Dicke model of 20 qubits

N = 20 qubits with Pauli matrices X, Y, Z couple to an untruncated mode through q = a + a† and y = ΣXᵢ/√N. In units of a's quantum,
H = a†a + 0.125ΣZᵢ + 0.6qy.
Enclose the ground energy E over all spin sectors, and ⟨q²⟩.

Bounds are rounded outwards (lower ones down, upper ones up), and product states' energies are rounded up. Gaps come from the printed numbers.

With |A|² = A†A, a†a = |a − a†|²/4 + q²/4 − 1/2, so the commuting coordinates x = (q, y) have the potential xᵀKx/4, with K = [1, 1.2; 1.2, 0]. The qubits' splitting is Δ = 0.25. If their total spin were an oscillator (Holstein–Primakoff), the squared frequencies would be the eigenvalues of diag(1, 0.25)(K + diag(0, 0.25)), so z² − 1.0625z − 0.2975 = 0 and z ≈ −0.230, 1.29. A negative root means that ⟨X⟩ = 0 is unstable at large N, so there is no estimate. A product state with ⟨X⟩ = 0.985, and each mode in its best Gaussian state, gives E ≤ −7.41700. Ritz's method on 1701 permutation-symmetric states about ⟨X⟩ = 0 gives E ≤ −7.42168, a gain of C ≈ 0.00468.

From below, subtract |A|²/4 for one operator A on each mode and each qubit, as if the ground state were a Gaussian in x.
For a: A = (a − a†) + 0.9987q + 1.1984y. Its commutator leaves (0.9987 − 1)/2 = −0.00065.
For a qubit: A = −icY + 1.2001(X − y/√20) + (0.0502q + 0.0624y)/√20. Its own X has the weight 1.2001 + (0.0624 − 1.2001)/20 = 1.143215, so c = 0.25/1.143215 ≈ 0.21868 makes the commutator supply 0.125Z. In the sum over the group, Σ(X − y/√N)² = N − y² and its cross terms cancel, so the group costs 20(c² + 1.2001²)/4 ≤ 7.44031.
Let W's rows be the linear forms in x that end each A. What is left of K is
K + diag(0, 1.2001²) − WᵀW = [0.00007827, 0.00002544; 0.00002544, 0.00018369].
That is positive semidefinite, with the nonzero pivots 7.8e-5, 1.8e-4, so E ≥ −0.00065 − 7.44031 = −7.44096.

With more digits, and with parts of W left out:
restriction | lower bound | gap/C | time
no x in the mode's A (adiabatic) | −7.918 | 106 | 10 ms
W diagonal | −7.932 | 109 | 10 ms
no q in the qubits' A | −7.441 | 4.1 | 10 ms
no y in the mode's A | −7.909 | 104 | 10 ms
no restriction | −7.43981 | 3.9 | 10 ms

Re-optimized squares give H + 0.01q² ≥ −7.16256 and H − 0.01q² ≥ −7.74033. Subtracting E ≤ −7.42168 and dividing shows 25.912 ≤ ⟨q²⟩ ≤ 31.865 in the ground state, where a's vacuum has 1.

With one thing changed, and C taken afresh in each row:
change | product state's ⟨X⟩ | its energy | oscillator estimate | E | gap/C
mode–qubit couplings × 0.25 | 0 | −2.500000 | −2.520331 | [−2.520182, −2.520164] | 8.9e-4
× 0.5 | 0.72 | −2.668 | unstable | [−2.750, −2.715] | 0.74
× 0.75 | 0.951 | −4.435 | unstable | [−4.476, −4.447] | 2.4
× 1.5 | 0.997 | −16.2964 | unstable | [−16.3068, −16.2976] | 7.7
× 2 | 0.999 | −28.85420 | unstable | [−28.86009, −28.85466] | 12
each N × 4 | 0.985 | −29.6680 | unstable | [−29.6897, −29.6725] | 3.8
each N × 20 | 0.985 | −148.3401 | unstable | [−148.3617, −148.3447] | 3.7